Magnetization curves of an Ising model on the ruby lattice, with J₁, J₂, J₃ and J₅

The infinite ruby lattice has sites (−1,−1), (2,−1), (1,1), (3,1), (−1,2), (1,3), repeated with periods (5,0) and (0,5), with metric R² = x² + xy + y². Each site has a spin σ = ±1, and H = Σ J σᵢσⱼ, counting each pair once, with couplings labelled by symmetry class.

class | R² | example | pairs per site
1 | 3 | (2,−1) to (1,1) | 1
2 | 4 | (1,1) to (3,1) | 1
3 | 7 | (4,−1) to (1,1) | 1
5 | 12 | (−1,−1) to (1,1) | 1/2

Bound the least energy per site E₀ at each magnetization M from 0 to 1, for (J₁, J₂, J₃, J₅) = (3, 1, 1, −1), (5, 3, 1, 1), (8, 4, 7, −7), (6, 4, −3, 1) and (5, 5, −3, 2).

With spatial averages M = ⟨σ⟩ and C = ⟨σᵢσⱼ⟩, the energy per site is E = J₁C₁ + J₂C₂ + J₃C₃ + (1/2)J₅C₅. An inequality that holds in every state of a small cluster can be averaged over all the cluster's symmetry images. That makes it a linear constraint on these moments in any configuration, periodic or not. Below, a, b, c, … are the values on a cluster's sites, in order, and brackets give the classes of their pairs. Coexisting domains of two structures attain the chord between their points (M, E). Kanamori's method proves a chord to be E₀ by writing E minus the chord as a sum of nonnegative terms.

For (3, 1, 1, −1), E = 3C₁ + C₂ + C₃ − (1/2)C₅. A search of periodic cells suggests these structures, with moments (M, C₁, C₂, C₃, C₅):
I: σ = −1 only where x ≡ 1, 3 mod 5 (6-site cell); (0, −1, 1, −1, −1); E = −5/2
II: σ = −1 only at (−1,−1), (1,1), (2,4), (3,6), with periods (5,0), (−5,10) (12-site cell); (1/3, −1/3, −1/3, 1/3, 1); E = −3/2
III: σ = −1 only at (4,−3), (−1,−1), (1,1), (6,3), (2,4), (−2,6), with periods (10,0), (0,10) (24-site cell); (1/2, 0, 0, 0, 1); E = −1/2
IV: σ = +1 everywhere; (1, 1, 1, 1, 1); E = 9/2

On the pair a (2,−1), b (1,1) [in class 1], L₁ = ⟨(1−a)(1−b)⟩ = 1 − 2M + C₁ ≥ 0.
On the rectangle a (2,−1), b (4,−1), c (1,1), d (3,1) [ac, bd in class 1; ab, cd in 2; ad, bc in 3], ⟨(a+b+c+d−1)²⟩ = 5 − 8M + 4C₁ + 4C₂ + 4C₃ ≥ 1, as the sum is odd, so L₂ = 1 − 2M + C₁ + C₂ + C₃ ≥ 0.
On a (2,−1), b (−2,1), c (−1,2), d (1,1) [bc, cd, da in 1; ab in 5], one of a = b, b ≠ c, c ≠ d, d ≠ a must fail. Their failure rates obey (1 − C₅)/2 + 3(1 + C₁)/2 ≥ 1, or L₃ = 2 + 3C₁ − C₅ ≥ 0.
Chord I–II is exact, as E − (3M − 5/2) = (1/2)L₁ + L₂ + (1/2)L₃ ≥ 0.
Chord II–III is exact, as E − (6M − 7/2) = 2L₁ + L₂ + (1/2)(1 − C₅) ≥ 0.
On (4,−1), (1,1) [in class 3], L₄ = ⟨(1−a)(1−b)⟩ = 1 − 2M + C₃ ≥ 0.
On (1,1), (3,1) [in class 2], L₅ = ⟨(1−a)(1−b)⟩ = 1 − 2M + C₂ ≥ 0.
Chord III–IV is exact, as E − (10M − 11/2) = 3L₁ + L₄ + L₅ + (1/2)(1 − C₅) ≥ 0.

So in a field, with energy E − hM, M = 0 for 0 < h < 3, M = 1/3 for 3 < h < 6, M = 1/2 for 6 < h < 10 and M = 1 for h > 10. A linear program at fixed M also bounds E₀, starting from the range that the one-site moment leaves each term alone (Fréchet's inequalities). The table gives its bound at the M of I, II and III as larger clusters are admitted, and the worst gap there, relative to the 5/2 by which I beats a random arrangement with the same M, which has E = 0.

M | 0 | 1/3 | 1/2 | gap
each term alone (Fréchet) | −11/2 | −13/6 | −1/2 | 120%
plus L on ≤ 4 sites | −5/2 | −3/2 | −1/2 | 0

For (5, 3, 1, 1), E = 5C₁ + 3C₂ + C₃ + (1/2)C₅. The candidates are:
V: σ = −1 only where y ≡ 1, 4, 7, 8 mod 10 (12-site cell); (0, −1, −1/3, 1/3, −1); E = −37/6
VI: σ = −1 only at (−1,−1), (−1,2), (1,3), (3,6), with periods (5,0), (−5,10) (12-site cell); (1/3, −1/3, −1/3, 1/3, −1/3); E = −5/2
VII: σ = −1 only at (−1,−3), (3,1), (−1,4), with periods (5,0), (−5,10) (12-site cell); (1/2, 0, 0, 0, 0); E = 0
IV: M = 1, E = 19/2

On (−1,−1), (1,1) [in class 5], L₆ = ⟨(1−a)(1−b)⟩ = 1 − 2M + C₅ ≥ 0.
On (1,1), (3,1), (1,3) [all pairs in class 2], (a+b+c)² ≥ 1 gives L₇ = 1 + 3C₂ ≥ 0.
Chord V–VI is exact, as E − (11M − 37/6) = 4L₁ + L₂ + (1/2)L₆ + (2/3)L₇ ≥ 0.
Chord VI–VII is exact, as E − (15M − 15/2) = 4L₁ + L₂ + 2L₅ + (1/2)L₆ ≥ 0.
Chord VII–IV is exact, as E − (19M − 19/2) = 5L₁ + L₄ + 3L₅ + (1/2)L₆ ≥ 0.
So M = 0 for 0 < h < 11, M = 1/3 for 11 < h < 15, M = 1/2 for 15 < h < 19 and M = 1 for h > 19. At M = 0 the linear program's bound, with Fréchet's inequalities always kept, drops from −37/6 to −15/2 without L₂ and −15/2 without L₇. No other single L matters there.

For (8, 4, 7, −7), E = 8C₁ + 4C₂ + 7C₃ − (7/2)C₅. The candidates are:
VIII: σ = −1 only at (−1,−3), (4,−3), (−3,−1), (−1,−1), (1,1), (3,1), (1,3), (6,3), (−3,4), (4,4), (3,6), (6,6), with periods (10,0), (0,10) (24-site cell); (0, 0, 0, −1, 1); E = −21/2
IX: σ = −1 only at (−1,−3), (−3,−1), (−1,−1), (1,1), (3,1), (1,3), (−3,4), (4,4), (3,6), (6,6), with periods (10,0), (0,10) (24-site cell); (1/6, −1/3, 1/3, −2/3, 1); E = −19/2
X: σ = −1 only at (4,−3), (−1,−1), (1,1), (3,1), (1,3), (−3,4), with periods (5,5), (−5,10) (18-site cell); (1/3, −1/3, 1/3, −1/3, 1); E = −43/6
III: M = 1/2, E = −7/2
IV: M = 1, E = 31/2

On a (2,−1), b (4,−1), c (−2,1), d (1,1), e (3,1), f (−1,2), g (1,3), add these lines, whose means follow the arrows:
  2(ad + be) + cf + df → 6C₁
  2(ab + de) − (dg + eg) → 2C₂
  2(ae + bd) → 4C₃
  −2ac → −2C₅
  ef − bg → 0, in a further class 6, with R² = 13
  bf − cg → 0, in a further class 7, with R² = 19
Over 2⁷ states the least sum is −6, so L₈ = 3 + 3C₁ + C₂ + 2C₃ − C₅ ≥ 0.
Chord VIII–IX is exact, as E − (6M − 21/2) = 2L₂ + L₄ + 2L₈ + (3/2)(1 − C₅) ≥ 0.
Chord IX–X is exact, as E − (14M − 71/6) = 4L₂ + (4/3)L₃ + 3L₄ + (13/6)(1 − C₅) ≥ 0.
Chord X–III is exact, as E − (22M − 29/2) = 4L₁ + 4L₂ + 3L₄ + (7/2)(1 − C₅) ≥ 0.
Chord III–IV is exact, as E − (38M − 45/2) = 8L₁ + 7L₄ + 4L₅ + (7/2)(1 − C₅) ≥ 0.
So M = 0 for 0 < h < 6, M = 1/6 for 6 < h < 14, M = 1/3 for 14 < h < 22, M = 1/2 for 22 < h < 38 and M = 1 for h > 38. At M = 0 the linear program's bound drops from −21/2 to −197/18 without L₂ and −71/6 without L₈. No other single L matters there.

For (6, 4, −3, 1), E = 6C₁ + 4C₂ − 3C₃ + (1/2)C₅. The candidates are:
V: M = 0, E = −53/6
XI: σ = −1 only where y ≡ 2, 3 mod 5 (6-site cell); (1/3, −1/3, −1/3, 1, 1); E = −35/6
XII: σ = −1 only where y ≡ 2, 3 mod 10 (12-site cell); (2/3, 1/3, 1/3, 1, 1/3); E = 1/2
IV: M = 1, E = 15/2

On a (1,−2), b (2,−1), c (−2,1), d (1,1), e (3,1), f (−1,2), g (1,3), add:
  −(a + c) − 2(b + d + f) → −8M
  2(bd + df) + ab + cf → 6C₁
  4eg → 4C₂
  −4(be + fg) → −8C₃
  af + bc → 2C₅
  ad + cd − 2bf → 0, in a further class 4, with R² = 9
Over 2⁷ states the least sum is −12, so L₉ = 6 − 4M + 3C₁ + 2C₂ − 4C₃ + C₅ ≥ 0.
Chord V–XI is exact, as E − (9M − 53/6) = 3L₁ + (1/4)L₃ + (5/6)L₇ + (3/4)L₉ ≥ 0.
On a (1,−2), b (−1,−1), c (2,−1), d (−2,1), e (1,1), f (3,1), g (−1,2), k (1,3), add:
  −3(a + b + c + d + e + g) → −18M
  ab + ac + bd + ce + dg + eg → 6C₁
  6fk → 6C₂
  −6(cf + gk) → −12C₃
  ag + be + cd → 3C₅
  ad + ae + bc + bg + de − 5cg → 0, in class 4
Over 2⁸ states the least sum is −19, so L₁₀ = 19 − 18M + 6C₁ + 6C₂ − 12C₃ + 3C₅ ≥ 0.
Chord XI–XII is exact, as E − (19M − 73/6) = 5L₁ + 3L₅ + (1/6)L₁₀ + (1 − C₃) ≥ 0.
Chord XII–IV is exact, as E − (21M − 27/2) = 6L₁ + 4L₅ + (1/2)L₆ + 3(1 − C₃) ≥ 0.
So M = 0 for 0 < h < 9, M = 1/3 for 9 < h < 19, M = 2/3 for 19 < h < 21 and M = 1 for h > 21. At M = 0 the linear program's bound drops from −53/6 to −28/3 without L₃, −93/10 without L₇ and −59/6 without L₉. No other single L matters there.

For (5, 5, −3, 2), E = 5C₁ + 5C₂ − 3C₃ + C₅. The candidates are:
V: M = 0, E = −26/3
XIII: σ = −1 only where 2x − y ≡ 1, 4 mod 10 (12-site cell); (1/3, −1/3, −1/3, 2/3, −1/3); E = −17/3
XII: M = 2/3, E = 2/3
IV: M = 1, E = 8

Chord V–XIII is exact, as E − (9M − 26/3) = (11/4)L₁ + (1/4)L₆ + (7/6)L₇ + (3/4)L₉ ≥ 0.
Chord XIII–XII is exact, as E − (19M − 12) = (7/2)L₁ + (7/2)L₅ + (1/4)L₆ + (1/4)L₁₀ ≥ 0.
Chord XII–IV is exact, as E − (22M − 14) = 5L₁ + 5L₅ + L₆ + 3(1 − C₃) ≥ 0.
So M = 0 for 0 < h < 9, M = 1/3 for 9 < h < 19, M = 2/3 for 19 < h < 22 and M = 1 for h > 22. At M = 0 the linear program's bound drops from −26/3 to −48/5 without L₇ and −29/3 without L₉. No other single L matters there.

The searches whose results were kept took 0.3 s, with candidate clusters and inequalities already listed.